Raising a lower bound with batches of operators: 5 electrons in 5 orbitals of the radical cation of triacetylene with its C5–C6 bond stretched to 2.60 Å

C₆H₂⁺, the radical cation of triacetylene (SMILES C#CC#CC#C, with its heavy atoms numbered from the left), with its C5–C6 bond stretched from 1.22 to 2.60 Å. Bond lengths in Å: C3–C4 1.24; C4–C5 1.33. We keep 5 electrons in 5 localized ROHF/6-31G orbitals of the doublet, and freeze the other 32. Filled in the mean field: 1 = σ(C5–C6), 2 = π(C3–C4–C5). Half filled: 3 = p(C6). Empty: 4 = σ*(C5–C6), 5 = π*(C4–C5).

Let a_p and b_p remove an up and a down electron from orbital p, and E_pq = a_p†a_q + b_p†b_q. Then H = Σ h_pq E_pq + ½ Σ (pq|rs) (E_pq E_rs − δ_qr E_ps) is defined by these rounded integrals, with h_pq = h_qp and (pq|rs) = (qp|rs) = (rs|pq). Any others are set to zero. That can drop small repulsion integrals, apart from their mean field, which we add to h. With that and the rounding, this H is only a model of the active space. Energies are in millihartree.
h11 = −2244, h22 = −1611, h33 = −1901, h44 = −1781, h55 = −1410, h14 = 96, h23 = −13, h25 = 74, h35 = −10
(11|11) = 536, (11|22) = 189, (11|33) = 505, (11|44) = 405, (11|55) = 247, (22|22) = 447, (22|33) = 144, (22|44) = 310, (22|55) = 427, (33|33) = 608, (33|44) = 313, (33|55) = 178, (44|44) = 602, (44|55) = 448, (55|55) = 515
(12|12) = 2, (13|13) = 84, (14|14) = 103, (15|15) = 7, (24|24) = 9, (25|25) = 117, (34|34) = 14, (45|45) = 33
(11|14) = −97, (11|23) = 7, (11|25) = −48, (11|35) = 11, (22|14) = 55, (22|23) = −7, (22|25) = 47, (22|35) = −9, (33|14) = −120, (33|23) = 8, (33|25) = −28, (33|35) = 20, (44|14) = 74, (44|23) = 4, (44|25) = −114, (55|14) = 90, (55|23) = −3, (55|25) = −53, (55|35) = −8
(12|13) = 3, (12|15) = −3, (12|24) = 4, (12|45) = −7, (13|24) = 2, (13|34) = −31, (13|45) = −6, (14|23) = −2, (14|25) = −29, (14|35) = −8, (15|24) = −7, (15|45) = 15, (23|25) = −5, (24|45) = −16

E₀ is the lowest energy of this finite-basis H for N↑ = 3 up and N↓ = 2 down electrons. Write u_p = a_p†a_p and d_p = b_p†b_p for the occupations. ⟨H⟩ is linear in the moments, the expectation values of normal-ordered products, which make up the reduced density matrices (RDMs). As H is real, we can take the state to be real, so that a product and its adjoint have the same moment. Minimizing ⟨H⟩ over all values of the moments that meet a chosen set of necessary conditions is a semidefinite program, and gives a lower bound (the variational 2-RDM method, or bootstrap).

The N-representability conditions that we impose are:
- Sum rules: ⟨(N↑ − 3)X⟩ = ⟨(N↓ − 2)X⟩ = 0, where X is 1, a_p†a_q or b_p†b_q.
- The square O†O has ⟨O†O⟩ ≥ 0 for every real combination O of the operators in a chosen basis, so that their moment matrix ⟨A†B⟩ is positive semidefinite. It has a block for each way of changing N↑ and N↓: a†a (with b†b and 1), a†b, b†a, aa, ba, bb, a†a†, a†b†, b†b†, a, b, a† and b†. Complete blocks give the P (pair), Q (hole pair) and G (particle–hole) conditions.

For a cubic operator O, the three-body terms cancel in the anticommutator {O†, O} = O†O + OO†, which we take as its square. So ⟨{O†, O}⟩ ≥ 0 is one more condition on the same moments (Erdahl). Cubic operators in the basis get blocks of their own, with entries ⟨{A†, B}⟩. The blocks are a†aa (with b†ba), b†bb (with a†ba), a†bb and b†aa, which if complete give the T2 condition, and aaa, baa, bba and bbb, which give T1.

This H is small enough to diagonalize, so we do that first. To make a trial state, we take the main kets of the exact lowest state, and optimize and round their amplitudes. This trial state, which we don't normalize, gives an upper bound. In its kets, pq creates the singlet pair a_p†b_q† + a_q†b_p†, pp creates a_p†b_p†, and a lone p creates a_p†.
ψ = 500|11 22 3⟩ − 77|11 55 3⟩ − 52|22 44 3⟩ − 43|22 34 1⟩ − 14|11 25 3⟩ + 9|14 25 3⟩ − 8|12 45 3⟩ − 6|11 33 2⟩ − 6|11 33 5⟩ + 6|44 55 3⟩ − 5|13 55 4⟩ − 4|25 44 3⟩ − 3|11 44 3⟩ + 3|14 22 5⟩ + 3|24 33 1⟩ − 2|13 45 2⟩ − 2|14 33 2⟩ + |13 25 4⟩ − |22 44 5⟩ + |33 45 1⟩
Its energy is U ≈ −6697.758, and its correlation energy, counted from its first ket, is 36. The orbitals hold 1.96, 1.95, 1.00, 0.04 and 0.05 electrons. By the gap we mean U minus the lower bound, and by a gain or loss a rise or fall of the lower bound. We also use E₀ to judge our progress and decide when to stop.

We start with every linear and quadratic operator in the basis. The bound is then −6700.225.

For a large molecule, one solve for each operator is too slow, so here we add batches of up to 4. A candidate is an operator or small group that would give its block a negative eigenvalue at the minimizer, and its square is that of the lowest eigenvector. In each round we shortlist up to 80 candidates, by cheap estimates that use ψ. Choices are made before rounding, and ties or very near ties are broken arbitrarily. Gains, losses and computed bounds follow from the rounded gaps, so a very small gain or loss shows as zero. Moments, matrix entries, weights and other diagnostics are each rounded from unrounded values, so they can disagree in the last digits, or show as zero when small. Numbers are computed in floating point unless they are called proved. Proved bounds are rounded outwards, and the windows between them come from the printed numbers, as do percentages. By the minimizer we mean the optimal moments, taken near their analytic centre if they aren't unique.

If a square averages to −v at the minimizer, forcing it up to zero should raise the bound by about kv²/2, where k is its stiffness. A new operator often gains more than that, since it allows other squares too. One extra solve gives the stiffness of every square: 1/k = gᵀ(∇²Φ)⁻¹g, where g is the gradient of that average with respect to the independent moments, and Φ = −μ Σ log det is the interior-point solver's barrier, summed over the blocks and scalar inequalities, at the central path's point with μ = gap/200.

Candidates can overlap, if they push the minimizer the same way. With C_ij = g_iᵀ(∇²Φ)⁻¹g_j, the overlap of two is C_ij/√(C_ii C_jj), and a batch's joint estimate is the maximum of w·v − wᵀCw/2 over weights w ≥ 0. We fill batches in several ways: by violation per operator, by estimate per operator, by whatever adds most to the joint estimate per operator, and by estimate within each of the two most promising blocks, if that gives a full batch that is new. We then solve again for each batch and keep the best. The gains of single candidates and pairs are shown only for comparison, and the pairs are mostly those with the lowest and highest overlaps.

The dual solution is a certificate: it writes ⟨H⟩ as the bound plus nonnegative terms, such as weighted squares. A term's slack is its value in ψ, so the slacks add up to the gap and show where the bound, or ψ, falls short. In a tight certificate, an operator's square can therefore have a large weight only if the operator nearly annihilates ψ. A certificate's split into squares isn't unique, so squares that we quote in different places can come from different splits.

Round 1. The gap is 2.467.
Slack in each block or other part of the certificate, leaving out any that rounds to zero: a†a 1.60, a†b 0.13, b†a 0.15, ba 0.24, bb 0.11, a†a† 0.03, a†b† 0.21.
The candidates in any of the batches:
add | lowest eigenvector of the enlarged matrix | eigenvalue −v | eigenvector's square in ψ | k | kv²/2 | gain
b1†b5a2 | b1†b5a2 | −0.000058 | 0.0016 | 11000 | <0.001 | 0.000
b3†b1a1, b3†b4a4 | b3†b4a4 + 0.1 b3†b1a1 | −0.0080 | 0.00068 | 22000 | 0.70 | 0.613
b4†b3a3 | b4†b3a3 | −0.0034 | 0.00036 | 53000 | 0.31 | 0.302
a4†b3a3 | a4†b3a3 | −0.0015 | 0.00041 | 31000 | 0.035 | 0.045
a1†b4b3, a4†b3b1 | a4†b3b1 + 0.1 a1†b4b3 | −0.0070 | 0.00089 | 22000 | 0.54 | 0.528
b3†a5a2 | b3†a5a2 | −0.0010 | 0.00025 | 95000 | 0.048 | 0.064
b3b1a3 | b3b1a3 | −0.0027 | 0.00033 | 59000 | 0.22 | 0.218
Some pairs of them:
one | other | overlap | gain from both
b3†b1a1, b3†b4a4 | b4†b3a3 | 0.48 | 0.614
b3†b1a1, b3†b4a4 | a1†b4b3, a4†b3b1 | 0.80 | 0.614
b4†b3a3 | b3b1a3 | 0.59 | 0.305
a4†b3a3 | b3†a5a2 | −0.70 | 0.201
The batches:
filled by | candidates | sum of estimates | joint estimate | gain
most violated | b3†b1a1, b3†b4a4; a1†b4b3, a4†b3b1 | 1.24 | 0.71 | 0.614
highest estimates | b3†b1a1, b3†b4a4; b4†b3a3; b3b1a3 | 1.23 | 0.73 | 0.614
best joint estimate | b3†b1a1, b3†b4a4; b3†a5a2; a4†b3a3 | 0.783 | 0.91 | 0.744
block a†aa only | b3†b1a1, b3†b4a4; b4†b3a3; b1†b5a2 | 1.01 | 0.73 | 0.614
We keep b3†b1a1, b3†b4a4, a4†b3a3 and b3†a5a2. To see why b3†b4a4 and b3†b1a1 go together, note that b3†b4a4|22 44 3⟩ = b3†b1a1|11 22 3⟩. These kets have amplitudes −52 and 500 in ψ, so they cancel in b3†b4a4 + 0.1 b3†b1a1. Its square averages to 0.00056 in ψ, against 0.011 for b3†b4a4 alone. The new certificate has b3†b1a1 in the square of b3†b4a4 + 0.11 b3†b1a1, with weight 132.

Round 2. The gap is 1.723.
The off-diagonal moments that lower the minimizer's energy most, relative to ψ, are ⟨b2†b5⟩ = −0.027 (−0.020 in ψ; coefficient 148 in ⟨H⟩, counting every term with this moment), ⟨a1†b1†b4a4⟩ = −0.105 (−0.100 in ψ; coefficient 206 in ⟨H⟩) and ⟨u2b2†b5⟩ = −0.031 (−0.024 in ψ; coefficient 94 in ⟨H⟩).
The candidates in any of the batches:
add | eigenvector | −v | in ψ | k | kv²/2 | gain
b2†b1a1 | b3†b4a4 + 0.1 b2†b1a1 + 0.1 b3†b1a1 | −0.00040 | 0.00076 | 580000 | 0.046 | 0.047
b2†b4a1 | b2†b4a1 + 0.2 b3†b4a4 + 0.04 b3†b1a1 | −0.0013 | 0.00077 | 17000 | 0.014 | 0.022
b2†b1a4 | b3†b4a4 + 0.3 b2†b1a4 + 0.1 b3†b1a1 | −0.00093 | 0.00056 | 51000 | 0.022 | 0.066
b2†b4a4 | b3†b4a4 + 0.1 b3†b1a1 − 0.03 b2†b4a4 | −0.0012 | 0.0010 | 88000 | 0.063 | 0.100
b5†b4a4 | b3†b4a4 + 0.1 b5†b4a4 + 0.1 b3†b1a1 | −0.00069 | 0.00063 | 120000 | 0.029 | 0.064
a4†b2a3 | a4†b3a3 − 0.04 a4†b2a3 | −0.0014 | 0.00088 | 54000 | 0.053 | 0.057
a1†b4b3, a4†b2b1, a4†b3b1, a5†b3b2 | a4†b3b1 + 0.2 a5†b3b2 + 0.1 a1†b4b3 − 0.03 a4†b2b1 | −0.0033 | 0.0018 | 19000 | 0.10 | 0.181
b3a3a1, b5a3a1, b2a4a3 | b3a3a1 − 0.2 b2a4a3 + 0.2 b5a3a1 | −0.0016 | 0.00043 | 52000 | 0.067 | 0.087
b3b2a3 | b3b2a3 | −0.0017 | 0.00003 | 13000 | 0.019 | 0.036
Some pairs of them:
one | other | overlap | gain from both
b2†b1a1 | b2†b4a4 | 0.91 | 0.100
b2†b4a1 | b2†b1a4 | −0.24 | 0.108
b2†b4a4 | a4†b2a3 | 0.63 | 0.121
b2†b4a4 | b3a3a1, b5a3a1, b2a4a3 | −0.18 | 0.189
The batches:
filled by | candidates | sum of estimates | joint estimate | gain
most violated | b3b2a3; a4†b2a3; b2†b4a1; b2†b4a4 | 0.149 | 0.094 | 0.172
highest estimates | b2†b4a4; a4†b2a3; b2†b1a1; b5†b4a4 | 0.191 | 0.10 | 0.185
best joint estimate | b2†b4a4; b3a3a1, b5a3a1, b2a4a3 | 0.130 | 0.15 | 0.189
block a†bb only | a1†b4b3, a4†b2b1, a4†b3b1, a5†b3b2 | 0.10 | 0.10 | 0.181
block a†aa only | b2†b4a4; b2†b1a1; b5†b4a4; b2†b1a4 | 0.160 | 0.088 | 0.167
We keep b2†b4a4, b3a3a1, b5a3a1 and b2a4a3. The new certificate has b2†b4a4 in the square of b3†b4a4 + 0.11 b3†b1a1 − 0.018 b2†b4a4, with weight 151, and its cross terms with b2†b4a4 supply −5.5 of the coefficient −26 of ⟨b2†b3⟩ in ⟨H⟩.

Round 3. The gap is 1.534.
Slack by part: a†a 0.76, a†b 0.14, b†a 0.06, ba 0.19, bb 0.10, a†a† 0.03, a†b† 0.12, a†aa 0.07, b†aa 0.04, baa 0.02.
Terms with most slack, taking at most one from each block: the square of a1†a4 + 0.94 b1†b4 − 0.8 a2†a5 − 1.94 + … with weight 140 has 0.41; the square of b4a5 + 0.98 b5a4 − 0.25 b2a4 − 0.15 b4a2 + … with weight 75 has 0.13.
The candidates in any of the batches:
add | eigenvector | −v | in ψ | k | kv²/2 | gain
b2†b4a1 | 0.9 b2†b4a1 + 0.4 b3†b4a4 + 0.06 b3†b1a1 + … | −0.0017 | 0.00059 | 16000 | 0.023 | 0.035
b3†b2a2 | b3†b4a4 + 0.1 b3†b1a1 + 0.015 b3†b2a2 + … | −0.00023 | 0.00053 | 530000 | 0.014 | 0.024
b3†b5a2 | 0.9 b3†b4a4 − 0.4 b3†b5a2 + 0.1 b3†b1a1 + … | −0.00051 | 0.00064 | 73000 | 0.009 | 0.023
b3†b5a5 | b3†b4a4 + 0.1 b3†b1a1 − 0.09 b3†b5a5 + … | −0.00024 | 0.00055 | 530000 | 0.015 | 0.027
b5†b4a4 | b3†b4a4 + 0.1 b3†b1a1 + 0.1 b5†b4a4 + … | −0.00033 | 0.00043 | 230000 | 0.013 | 0.034
b4b1a1 | b4b1a1 | −0.00041 | 0.000034 | 110000 | 0.009 | 0.013
b5b4a1 | b5b4a1 | −0.00060 | 0.00060 | 37000 | 0.007 | 0.010
b5b2a2, b5b2a5 | 0.9 b5b2a2 + 0.4 b5b2a5 | −0.00065 | 0.000077 | 200000 | 0.042 | 0.063
b3b2a3 | b3b2a3 | −0.0024 | 0.00003 | 10000 | 0.029 | 0.041
Some pairs of them:
one | other | overlap | gain from both
b2†b4a1 | b5b4a1 | 0.58 | 0.035
b2†b4a1 | b5b2a2, b5b2a5 | 0.08 | 0.089
b3†b2a2 | b3†b5a5 | 0.91 | 0.027
b3†b2a2 | b5b2a2, b5b2a5 | −0.25 | 0.111
The batches:
filled by | candidates | sum of estimates | joint estimate | gain
most violated | b3b2a3; b2†b4a1; b5b4a1; b3†b5a2 | 0.068 | 0.054 | 0.090
highest estimates | b3b2a3; b2†b4a1; b5b2a2, b5b2a5 | 0.094 | 0.087 | 0.121
best joint estimate | b3b2a3; b5b2a2, b5b2a5; b3†b2a2 | 0.085 | 0.10 | 0.145
block bba only | b3b2a3; b5b2a2, b5b2a5; b4b1a1 | 0.080 | 0.090 | 0.123
block a†aa only | b2†b4a1; b3†b5a5; b3†b2a2; b5†b4a4 | 0.065 | 0.050 | 0.102
We keep b3†b2a2, b5b2a2, b3b2a3 and b5b2a5.

Round 4. The gap is 1.389.
The candidates in any of the batches:
add | eigenvector | −v | in ψ | k | kv²/2 | gain
a2†a4a1 | 0.7 a2†a4a1 − 0.7 b3†b4a4 − 0.05 b3†b1a1 + … | −0.00059 | 0.00044 | 30000 | 0.005 | 0.008
a2†a4a1, b2†b4a1, b2†b1a4, b5†b4a4 | 0.7 b2†b4a1 + 0.6 a2†a4a1 − 0.3 b2†b1a4 + 0.2 b3†b4a4 + … | −0.0022 | 0.00060 | 25000 | 0.061 | 0.144
b2†b4a1 | 0.9 b2†b4a1 + 0.3 b3†b4a4 + 0.05 b3†b1a1 + … | −0.0014 | 0.00058 | 16000 | 0.016 | 0.019
b3†b4a1 | 0.9 b3†b4a4 + 0.4 b3†b4a1 + 0.06 b3†b1a1 + … | −0.00060 | 0.00023 | 70000 | 0.013 | 0.037
b5†b4a4 | b3†b4a4 + 0.1 b5†b4a4 + 0.1 b3†b1a1 + … | −0.00041 | 0.00046 | 180000 | 0.015 | 0.035
b1†a5a4 | b3†a5a2 − 0.024 b1†a5a4 | −0.00053 | 0.00051 | 120000 | 0.017 | 0.038
b5a4a1, b4a4a2, b2a5a2, b5a5a2 | 0.6 b5a5a2 + 0.6 b5a4a1 + 0.4 b2a5a2 − 0.2 b4a4a2 | −0.0012 | 0.00045 | 100000 | 0.072 | 0.099
b4b1a1 | b4b1a1 | −0.00059 | 0.000034 | 110000 | 0.019 | 0.022
b5b1a1 | 0.9 b5b2a2 + 0.4 b5b2a5 − 0.07 b5b1a1 + 0.03 b3b2a3 | −0.00015 | 0.00015 | 1400000 | 0.016 | 0.023
Some pairs of them:
one | other | overlap | gain from both
b2†b4a1 | b4b1a1 | 0.29 | 0.033
b5a4a1, b4a4a2, b2a5a2, b5a5a2 | b5b1a1 | 0.27 | 0.110
b4b1a1 | b5b1a1 | −0.13 | 0.047
The batches:
filled by | candidates | sum of estimates | joint estimate | gain
most violated | b2†b4a1; b3†b4a1; a2†a4a1; b4b1a1 | 0.053 | 0.043 | 0.106
highest estimates | b4b1a1; b1†a5a4; b5b1a1; b2†b4a1 | 0.068 | 0.065 | 0.090
best joint estimate | b4b1a1; b5b1a1; b1†a5a4; b5†b4a4 | 0.067 | 0.076 | 0.115
block baa only | b5a4a1, b4a4a2, b2a5a2, b5a5a2 | 0.072 | 0.072 | 0.099
block a†aa only | a2†a4a1, b2†b4a1, b2†b1a4, b5†b4a4 | 0.061 | 0.064 | 0.144
We keep a2†a4a1, b2†b4a1, b2†b1a4 and b5†b4a4. Since b5†b4a4 takes an electron from the nearly empty σ*(C5–C6), and its adjoint takes an electron from the nearly empty π*(C4–C5), both nearly annihilate ψ, and its square averages to only 0.034 there. The new certificate has b5†b4a4 in the square of b2†b4a1 + 0.96 b3†b4a4 − 0.91 b2†b1a4 + 0.34 b5†b4a4 + …, with weight 33, and its cross terms with b5†b4a4 supply −22 of the coefficient −58 of ⟨a1†b5†b2a4⟩ in ⟨H⟩.

Round 5. The gap is 1.245.
The candidates in any of the batches:
add | eigenvector | −v | in ψ | k | kv²/2 | gain
a3†a4a1 | 0.6 b2†b4a1 + 0.6 a3†a4a1 − 0.3 a2†a4a1 + 0.2 b3†b4a4 + … | −0.00067 | 0.00014 | 16000 | 0.004 | 0.006
b1†b5a2 | b1†b5a2 | −0.00057 | 0.0016 | 9800 | 0.002 | 0.002
b3†b4a1 | 0.8 b3†b4a4 + 0.5 b3†b4a1 − 0.3 b2†b4a1 − 0.07 a2†a4a1 + … | −0.00067 | 0.00018 | 34000 | 0.008 | 0.033
b3†b1a4 | 0.6 b3†b4a4 + 0.5 b3†b1a4 + 0.4 b2†b1a4 − 0.4 a2†a4a1 + … | −0.00074 | 0.00028 | 19000 | 0.005 | 0.029
a1†b3b1, a1†b4b3, a4†b3b1, a5†b3b2 | 0.9 a4†b3b1 + 0.3 a1†b3b1 + 0.2 a5†b3b2 + 0.07 a1†b4b3 | −0.0018 | 0.00057 | 30000 | 0.049 | 0.068
b1†a5a4 | b3†a5a2 − 0.02 b1†a5a4 | −0.00037 | 0.00039 | 180000 | 0.012 | 0.027
b5b1a1 | 0.9 b5b2a2 + 0.4 b5b2a5 − 0.07 b5b1a1 + … | −0.00015 | 0.00015 | 1500000 | 0.017 | 0.024
b3b2a2 | 0.9 b5b2a2 + 0.3 b5b2a5 + 0.1 b3b2a3 − 0.1 b3b2a2 | −0.00020 | 0.00013 | 470000 | 0.009 | 0.023
b4b2a4 | 0.9 b5b2a2 + 0.5 b5b2a5 − 0.08 b4b2a4 − 0.05 b3b2a3 | −0.00018 | 0.00018 | 790000 | 0.013 | 0.029
b5b4a4 | 0.9 b5b2a2 + 0.4 b5b2a5 + 0.014 b5b4a4 + … | −0.00019 | 0.00012 | 940000 | 0.017 | 0.028
Some pairs of them:
one | other | overlap | gain from both
a3†a4a1 | b5b1a1 | 0.00 | 0.030
b3†b4a1 | b4b2a4 | −0.12 | 0.066
b5b1a1 | b5b4a4 | 0.68 | 0.033
b4b2a4 | b5b4a4 | 0.48 | 0.047
The batches:
filled by | candidates | sum of estimates | joint estimate | gain
most violated | b3†b1a4; a3†a4a1; b3†b4a1; b1†b5a2 | 0.019 | 0.013 | 0.080
highest estimates | b5b1a1; b5b4a4; b4b2a4; b1†a5a4 | 0.059 | 0.034 | 0.079
best joint estimate | b5b4a4; b1†a5a4; b3†b4a1; b3b2a2 | 0.046 | 0.046 | 0.113
block a†bb only | a1†b3b1, a1†b4b3, a4†b3b1, a5†b3b2 | 0.049 | 0.051 | 0.068
block bba only | b5b1a1; b5b4a4; b4b2a4; b3b2a2 | 0.056 | 0.033 | 0.079
We keep b3†b4a1, b1†a5a4, b3b2a2 and b5b4a4. Since b3†b4a1 takes an electron from the nearly empty σ*(C5–C6), and its adjoint puts an electron into the nearly full σ(C5–C6), both nearly annihilate ψ, and its square averages to only 0.0085 there. The new certificate has b3†b4a1 in the square of b3†b4a4 + 0.18 b3†b4a1 + 0.09 b3†b1a1 − 0.07 b2†b1a4 + …, with weight 160, and its cross terms with b3†b4a1 supply 58 of the coefficient 148 of ⟨d4a1†a4⟩ in ⟨H⟩.

With 20 operators added, the bound is −6698.890 and the gap is 1.132. We stop here, because none of the batches that we try next would close even a twentieth of the gap.

To judge what completing one block would gain, we can add up kv²/2 over the negative eigenvectors that it would have at the last minimizer:
block | lowest eigenvalue | Σ kv²/2 | gain
a†aa | −0.0054 | 2.0 | 0.996
b†bb | −0.0050 | 2.1 | 0.999
a†bb | −0.0033 | 0.23 | 0.290
b†aa | −0.0024 | 0.17 | 0.279
aaa | 0 | 0 | 0.000
baa | −0.0028 | 0.40 | 0.519
bba | −0.0033 | 0.44 | 0.436
bbb | 0 | 0 | 0.000
Completing every cubic block would leave a gap of 0.071.

The sum-of-squares certificate for the conditions that we chose, rounded to rational numbers and verified in exact arithmetic, proves E₀ ≥ −6698.891. These are some of its main squares:
weight | operator | slack
304 | a1†b1† − 0.4 a1†b4† + 0.27 a3†b3† − 0.16 a4†b1† + … | 0.03
242 | b1†b4 + 0.69 a1†a4 + 0.61 d5 − 1.57 + … | 0.23
231 | a2†b5 − 0.4 a2†b2 − 0.15 a5†b2 − 0.03 a1†b4 + … | 0.02
194 | a2†a5 + 0.95 b2†b5 − 0.24 d4 + 0.24 + … | 0.19
161 | b3†b4a4 + 0.18 b3†b4a1 + 0.09 b3†b1a1 − 0.08 b2†b1a4 + … | 0.03
41 | b2†b4a1 + 0.9 a2†a4a1 − 0.88 b2†b1a4 + 0.29 b5†b4a4 + … | 0.03
Note that a2†b5|11 55 3⟩ = −a5†b2|11 22 3⟩. These kets have amplitudes −77 and 500 in ψ, so they cancel in a2†b5 − 0.15 a5†b2. Its square averages to 0.00054 in ψ, against 0.023 for a2†b5 alone.

With the trial state, we have proved −6698.891 ≤ E₀ ≤ −6697.757, a window of 1.134, or 3.2% of ψ's correlation energy. Our earlier diagonalization gave E₀ ≈ −6697.811, so the lower bound is off by 1.080 and the upper by 0.054.